Cutting planes from counting electrons and coupling spins: three empty orbitals and five lone pairs of CuCl(CO)₃ with its C7–O8 bond stretched to 2.80 Å

CuCl(CO)₃, tetrahedral at the metal, with its C7–O8 bond stretched from 1.15 to 2.80 Å. We keep 10 electrons in 8 localized RHF/6-31G orbitals, and freeze the other 78. Filled in the mean field: 1 = s(C7), 2 = p(O8), 3 = p(C7), 4 = pz(Cl), 5 = p(Cl). Empty: 6 = p′(C7), 7 = pz(C7), 8 = p′(O8).

H = Σ h_pq E_pq + ½ Σ (pq|rs)(E_pq E_rs − δ_qr E_ps), where E_pq = a_p†a_q + b_p†b_q, and a and b annihilate up and down electrons. Our bounds are for this finite model, defined by these rounded integrals, with h_pq = h_qp, (pq|rs) = (qp|rs) = (rs|pq) and all others zero. Repulsion integrals under 2 were replaced by their mean field. All energies are in millihartree.
h11 = −3405, h22 = −2506, h33 = −3054, h44 = −2639, h55 = −2656, h66 = −3009, h77 = −2977, h88 = −2553, h12 = 1, h13 = 2, h15 = 15, h16 = −61, h18 = 22, h23 = −1, h26 = −5, h35 = 14, h38 = −67, h47 = 3, h56 = 15, h58 = −1, h68 = 3
(11|11) = 582, (11|22) = 174, (11|33) = 520, (11|44) = 172, (11|55) = 176, (11|66) = 543, (11|77) = 548, (11|88) = 190, (22|22) = 799, (22|33) = 212, (22|44) = 94, (22|55) = 95, (22|66) = 177, (22|77) = 178, (22|88) = 713, (33|33) = 560, (33|44) = 158, (33|55) = 162, (33|66) = 500, (33|77) = 505, (33|88) = 234, (44|44) = 508, (44|55) = 452, (44|66) = 179, (44|77) = 167, (44|88) = 96, (55|55) = 506, (55|66) = 184, (55|77) = 170, (55|88) = 98, (66|66) = 564, (66|77) = 514, (66|88) = 194, (77|77) = 575, (77|88) = 195, (88|88) = 786
(13|13) = 96, (16|16) = 102, (17|17) = 103, (18|18) = 3, (28|28) = 39, (36|36) = 30, (37|37) = 31, (38|38) = 20, (45|45) = 28, (56|56) = 4, (67|67) = 28
(11|13) = 32, (11|16) = −3, (11|18) = −4, (11|26) = 5, (11|38) = 56, (11|47) = 5, (11|56) = −19, (22|13) = −29, (22|16) = −3, (22|18) = 4, (22|26) = −14, (22|38) = −65, (22|56) = −5, (22|58) = −5, (33|13) = −41, (33|18) = −14, (33|26) = 4, (33|38) = 56, (33|47) = 4, (33|56) = −17, (44|13) = 17, (44|15) = 3, (44|16) = 16, (44|38) = 9, (44|47) = −7, (44|56) = 20, (44|58) = 4, (55|13) = 16, (55|15) = 3, (55|16) = 18, (55|38) = 10, (55|47) = −6, (55|56) = 23, (55|58) = 4, (66|13) = −10, (66|16) = 4, (66|18) = −11, (66|26) = 5, (66|38) = 54, (66|47) = 4, (66|56) = −19, (77|13) = −10, (77|18) = −11, (77|26) = 5, (77|38) = 54, (77|47) = 5, (77|56) = −18, (88|13) = −33, (88|16) = −3, (88|18) = 4, (88|26) = −12, (88|35) = 2, (88|38) = −70, (88|56) = −5, (88|58) = −6
(13|18) = 15, (13|38) = −3, (14|17) = 2, (15|16) = −6, (16|36) = −20, (16|68) = −6, (17|37) = −21, (17|78) = −6, (18|38) = −3, (23|28) = −5, (26|38) = 2, (36|68) = 6, (37|78) = 6, (38|56) = −2, (45|46) = 2

How far can a lower bound on the energy E of the lowest singlet be raised by linear inequalities that can be derived by hand, with no new matrix conditions? The variational 2-RDM (two-electron reduced density matrix) lower bound, or bootstrap, is a semidefinite program. Its unknowns are the one- and two-body moments (expectation values), and it minimizes ⟨H⟩ under conditions that the true state meets. The moments that it finds, the minimizer, need not be those of any state. They can be taken real, and averaged over spin rotations and the changes of orbitals' signs that leave H unchanged. We start with the sum rules ⟨N⟩ = 10, ⟨E_pq N⟩ = 10⟨E_pq⟩ and ⟨S²⟩ = 0, and with ⟨O†O⟩ ≥ 0 for every O that removes two electrons (the P condition), adds two (Q) or moves one (G). At each step we try several further conditions, and keep the cheapest that gains at least three quarters as much as the best.

For orbital 1, say, n1 = E11, m1 = 2 − n1, q1 = n1 − 1, S1 is its spin, and z1, s1 and d1 project on zero, single and double occupation. A configuration lists the number of electrons in each orbital. The upper bound comes from a trial state, here the lowest singlet eigenvector, at −17087.539. Its main configurations, with their weights rounded down, are 21122101 90.1%, 21222100 7.2%, 01122121 1.1%, 21221101 0.39%, 21022102 0.27%, 22122001 0.23%. Numbers are computed in floating point unless they are called proved. Proved bounds are rounded outwards. Unproved energies and gains can be off by 1 in their last digit, as we round them so that they add up. Working uses the printed numbers, an expectation value given without working uses the unrounded moments, and a 0 may be a small number rounded.

Step 1. P, Q and G give −17098.945, which leaves a gap of 11.406. We show a few of the moments, rounded, in units of 10⁻⁴. We mostly pick ones that differ a lot from the trial state's, or that a test below depends on.
moment | meaning | trial state | minimizer
s6 | p′(C7) singly occupied | 9957 | 5367
z1 | s(C7) empty | 131 | 361
S1·S2 | spin correlation of s(C7) and p(O8) | −9 | −241
S1·S3 | spin correlation of s(C7) and p(C7) | −1 | 165
S1·S8 | spin correlation of s(C7) and p′(O8) | −8 | −221
S2·S7 | spin correlation of p(O8) and pz(C7) | 0 | −2988
E61² | a pair from s(C7) to p′(C7) | −7 | −1693
Against the trial state, the minimizer changes the terms of H that move no electrons by +16.11. Among the others, it saves most on moving a pair from s(C7) to p′(C7) (−17.20).

To find the numbered tests, we scan thousands of simple inequalities at the minimizer, and pick a few that it breaks, favouring short ones with a large estimated gain.

(1) An odd number of electrons in p(C7) leaves a net spin. With Y = q3 and T = 2 S1 − S3, Y + 2Tz is odd, so its square is at least 1, and averaging over rotations gives 3Y² + 4T² ≥ 3.
⟨Y²⟩ = ⟨1 − s3⟩ = 10000 − 8215 = 1785
⟨T²⟩ = ⟨3 s1 + ¾ s3 − 4 S1·S3⟩ = 3(100) + ¾(8215) − 4(165) ≈ 5801
⟨3Y² + 4T² − 3⟩ = 3(1785) + 4(5801) − 30000 = −1441, which is impossible. The trial state gives 286. Mixing in 1441/1727 ≈ 83% of the trial state would repair it, so alone it can close at most that much of the gap.

(2) W = 3 S1·S8 + 2 S1·S2 vanishes unless s(C7) has an unpaired electron. If only orbital 8 has one too, W ≥ −9/4, and if only 2 has, W ≥ −3/2. If both have, W is 5/4 in the quartet and −5/4 ± ½√7 in the doublets. So, rounding down, W ≥ −(21/8) s1.
⟨(21/8) s1 + 3 S1·S8 + 2 S1·S2⟩ = (21/8)(100) + 3(−221) + 2(−241) = −882.5, which is impossible. The trial state gives 13.6.

(3) The spin of s(C7) can't pair fully with p(O8) and p′(O8) at once. They have spin j ≤ 1, and its product with a spin ½ is at least −(j + 1)/2. So S1·(S2 + S8) ≥ −s1.
⟨s1 + S1·S2 + S1·S8⟩ = 100 + (−241) + (−221) = −362, which is impossible. The trial state gives 4.1.

A condition's cost is its number of Lagrange multipliers: one for an equation or inequality, and r(r + 1)/2 for each spin block with r rows, which makes 6304 for P, Q and G. Its gain is the rise in the bound when we add it and solve again.
condition | cost | gain
(1) alone | 1 | 0.603
(2) alone | 1 | 3.093
(3) alone | 1 | 4.042
(1) for every choice of orbitals | 56 | 0.603
(3) for every choice of orbitals | 168 | 4.529
(2) for every choice of orbitals | 336 | 4.303
We keep (3) alone, and the gap falls to 7.364.

Step 2.
moment | meaning | trial state | minimizer
q3 | excess electrons in p(C7) | 754 | 1278
s6 | p′(C7) singly occupied | 9957 | 5860
S2·S7 | spin correlation of p(O8) and pz(C7) | 0 | −2835
S7·S8 | spin correlation of pz(C7) and p′(O8) | 0 | −984
E61² | a pair from s(C7) to p′(C7) | −7 | −1251

(4) The spin of pz(C7) can't pair fully with p(O8) and p′(O8) at once. They have spin j ≤ 1. So S7·(S2 + S8) ≥ −s7.
⟨s7 + S2·S7 + S7·S8⟩ = 3591 + (−2835) + (−984) = −228, which is impossible. The trial state gives 0.1.

(5) W = 3 S2·S7 + 2 S7·S8 vanishes unless pz(C7) has an unpaired electron. If only orbital 2 has one too, W ≥ −9/4, and if only 8 has, W ≥ −3/2. If both have, W is 5/4 in the quartet and −5/4 ± ½√7 in the doublets. So, rounding down, W ≥ −(21/8) s7.
⟨(21/8) s7 + 3 S2·S7 + 2 S7·S8⟩ = (21/8)(3591) + 3(−2835) + 2(−984) ≈ −1047, which is impossible. The trial state gives 0.3.

(6) An orbital that is empty or doubly occupied acts as a spin ½ (Anderson's pseudospin), which adding a pair flips. W = ¼[(n1 − 1)(n3 − 1) + (E13² + E31²)] is a product of the pseudospins of s(C7) and p(C7). It is ¼ or −¾ if neither is singly occupied, and otherwise 0. So W ≤ ¼(1 − s3).
⟨¼(1 − s3) − W⟩ = ⟨¼ − ¼ q3 − ¼ s3 + ¼ m1q3 − ½ E31²⟩ = 2500 − ¼(1278) − ¼(8625) + ¼(−348) − ½(68) ≈ −97, which is impossible. The trial state gives 18.6. So alone it can close at most 97/115.6 ≈ 84% of the gap.

condition | cost | gain
(4) alone | 1 | 0.283
(5) alone | 1 | 0.272
(6) alone | 1 | 0.246
(2) alone | 1 | 0.000
(6) for every choice of orbitals | 56 | 0.296
(4) for every choice of orbitals | 168 | 0.487
(5) for every choice of orbitals | 336 | 0.318
(2) for every choice of orbitals | 336 | 0.318
The last addition has cut the gain of (2) from 3.093 to 0.000. We keep (4) for every choice of orbitals, and the gap falls to 6.877.

Step 3.
moment | meaning | trial state | minimizer
q3q8 | excess electrons in p(C7) times excess electrons in p′(O8) | −774 | −986
q6n7 | excess electrons in p′(C7) times electrons in pz(C7) | −1 | −3573
S1·S3 | spin correlation of s(C7) and p(C7) | −1 | 56
S2·S7 | spin correlation of p(O8) and pz(C7) | 0 | −3057
E61² | a pair from s(C7) to p′(C7) | −7 | −1232

(7) An odd number of electrons in s(C7), p′(C7) and pz(C7) leaves a net spin. With Y = m1 − q6 − n7 and T = S1 − S6 + S7, Y + 2Tz is odd, so 3Y² + 4T² ≥ 3.
⟨Y²⟩ = ⟨1 + m1 + n7 + 2 z1 − s6 + 2 d7 − 2 m1q6 − 2 m1n7 + 2 q6n7⟩ = 10000 + 489 + 4150 + 2(210) − 5625 + 2(108) − 2(207) − 2(836) + 2(−3573) = 418
⟨T²⟩ = ⟨¾ s1 + ¾ s6 + ¾ s7 − 2 S1·S6 + 2 S1·S7 − 2 S6·S7⟩ = ¾(70) + ¾(5625) + ¾(3933) − 2(−8) + 2(−29) − 2(138) = 6903
⟨3Y² + 4T² − 3⟩ = 3(418) + 4(6903) − 30000 = −1134, which is impossible. The trial state gives 122.

(8) X = q3 + q8, the electrons in p(C7) and p′(O8) less 2, takes integer values, so X² ≥ X.
⟨X⟩ = ⟨q3 + q8⟩ = 1134 + (−679) = 455
⟨X²⟩ = ⟨2 − s3 − s8 + 2 q3q8⟩ = 20000 − 8809 − 9040 + 2(−986) = 179
⟨½X(X − 1)⟩ = ½(179) − ½(455) = −138, which is impossible. The trial state gives 15.8.

(9) The spin of p(C7) can couple to s(C7) only while that holds one electron, and S1·S3 is −¾ in a singlet and ¼ in a triplet. So S1·S3 ≤ ¼ s1.
⟨¼ s1 − S1·S3⟩ = ¼(70) − 56 = −38.5, which is impossible. The trial state gives 6.9. So alone it can close at most 38.5/45.4 ≈ 85% of the gap.

A triangle inequality says that the probabilities of an occupation pattern on three spin orbitals and of its opposite have a nonnegative sum.
condition | cost | gain
(7) alone | 1 | 0.160
(8) alone | 1 | 0.085
(9) alone | 1 | 0.182
(8) for every choice of orbitals | 28 | 0.085
(9) for every choice of orbitals | 56 | 0.182
(7) for every choice of orbitals | 168 | 0.329
(5) for every choice of orbitals | 336 | 0.116
(2) for every choice of orbitals | 336 | 0.116
all triangle inequalities | 1120 | 0.513
We keep all triangle inequalities, and the gap falls to 6.364.

Step 4.
moment | meaning | trial state | minimizer
q3 | excess electrons in p(C7) | 754 | 1009
s6 | p′(C7) singly occupied | 9957 | 5620
S2·S7 | spin correlation of p(O8) and pz(C7) | 0 | −2969
E61² | a pair from s(C7) to p′(C7) | −7 | −1196
E82² | a pair from p(O8) to p′(O8) | −8 | −183
Against the trial state, the minimizer changes the terms of H that move no electrons by +14.98. Among the others, it saves most on moving a pair from s(C7) to p′(C7) (−12.14), then an electron from p(C7) to p′(O8) (−8.87).

(10) Let F be the part of H on p(O8) and p′(O8), with the mean field of electrons outside (2 in orbital 1, 1 in orbital 3, 2 in orbital 4, 2 in orbital 5, 1 in orbital 6), which makes h22 = −1391, h88 = −1370 and h28 = 0.
Diagonalizing it for each number of electrons and spin that can occur there, and rounding down to eighths, shows that F is at least: (0, 0) 0, (1, ½) −1391, (2, 0) −2010.125, (2, 1) −2087, (3, ½) −1966, (4, 0) −1163.
With X = n2 + n8 − 2 and T = S2 + S8, it follows that F ≥ L = −2011 − 291 X + 357 X² − 38 T². This is a subsystem constraint.
As plain numbers, the minimizer has ⟨F⟩ = −2034.43, ⟨X⟩ = −0.0533, ⟨X²⟩ = 0.0913 and ⟨T²⟩ = 1.8736, so ⟨F − L⟩ = −2034.43 + 2011 + 291(−0.0533) − 357(0.0913) + 38(1.8736) ≈ −0.34, which is impossible. The trial state gives 0.13. So alone it can close at most 0.34/0.47 ≈ 72% of the gap.

(11) An odd number of electrons in p(O8), p(C7) and p′(O8) leaves a net spin. With Y = q2 − q3 − q8 and T = S2 + S3 + 2 S6 + S8, Y + 2Tz is odd, so 3Y² + 4T² ≥ 3.
⟨Y²⟩ = ⟨3 − s2 − s3 − s8 − 2 q2q3 − 2 q2q8 + 2 q3q8⟩ = 30000 − 9848 − 8946 − 9169 − 2(109) − 2(−35) + 2(−831) = 227
⟨T²⟩ = ⟨¾ s2 + ¾ s3 + 3 s6 + ¾ s8 + 2 S2·S3 + 4 S2·S6 + 2 S2·S8 + 4 S3·S6 + 2 S3·S8 + 4 S6·S8⟩ = ¾(9848) + ¾(8946) + 3(5620) + ¾(9169) + 2(−3377) + 4(−3242) + 2(2237) + 4(1280) + 2(−5569) + 4(−2354) ≈ 7150
⟨3Y² + 4T² − 3⟩ = 3(227) + 4(7150) − 30000 = −719, which is impossible. The trial state gives 306. So alone it can close at most 719/1025 ≈ 70% of the gap.

(12) X = q3 + m4 + q8 takes integer values, so X² ≥ X.
⟨X⟩ = ⟨q3 + m4 + q8⟩ = 1009 + 1 + (−659) = 351
⟨X²⟩ = ⟨2 + m4 − s3 + 2 z4 − s8 + 2 q3m4 + 2 q3q8 + 2 m4q8⟩ = 20000 + 1 − 8946 + 2(0) − 9169 + 2(0) + 2(−831) + 2(0) = 224
⟨½X(X − 1)⟩ = ½(224) − ½(351) = −63.5, which is impossible. The trial state gives 15.8. So alone it can close at most 63.5/79.3 ≈ 80% of the gap.

condition | cost | gain
(10) alone | 1 | 0.067
(11) alone | 1 | 0.034
(12) alone | 1 | 0.033
(9) alone | 1 | 0.012
(12) for every choice of orbitals | 168 | 0.033
(7) for every choice of orbitals | 168 | 0.000
We keep (10) alone, and the gap falls to 6.297.

In one more step we solve with 7 conditions, but the one that we would keep narrows the gap by under 1%. We stop without it.

Erdahl's T1 condition is ⟨O†O + OO†⟩ ≥ 0 for any sum O of products of three annihilators. The three-body terms cancel. T2 is like T1, but for products of a creator followed by two annihilators. T2′ extends T2 by letting each of its two squares add its own single annihilators, on any of the same orbitals, to O.
These four additions cost 1290, and close 45% of the gap. Leaving out each addition in turn would lose 0.000, 0.237, 0.559 and 0.067. So (3) could now be dropped. For comparison, P, Q and G would leave 4.747 with all of T1 at a cost of 15792, or 1.788 with all of T2′ at a cost of 164856. On top of all of T2′, our inequalities would still gain 0.501, so it doesn't imply them all.

For the conditions that we kept, the Lagrange multipliers write H as a constant plus terms with nonnegative expectation values (a sum-of-squares certificate, too long to print). Rounding them and the trial state, checking in exact arithmetic and rounding the result outwards proves −17093.837 ≤ E ≤ −17087.538.
Evaluating the certificate in the trial state shows where the remaining gap is, rounded so as to add up: 0.790 in P, 1.463 in Q, 3.797 in G, 0.033 in (3), 0.049 in (4) for every choice of orbitals, 0.129 in all triangle inequalities and 0.036 in (10).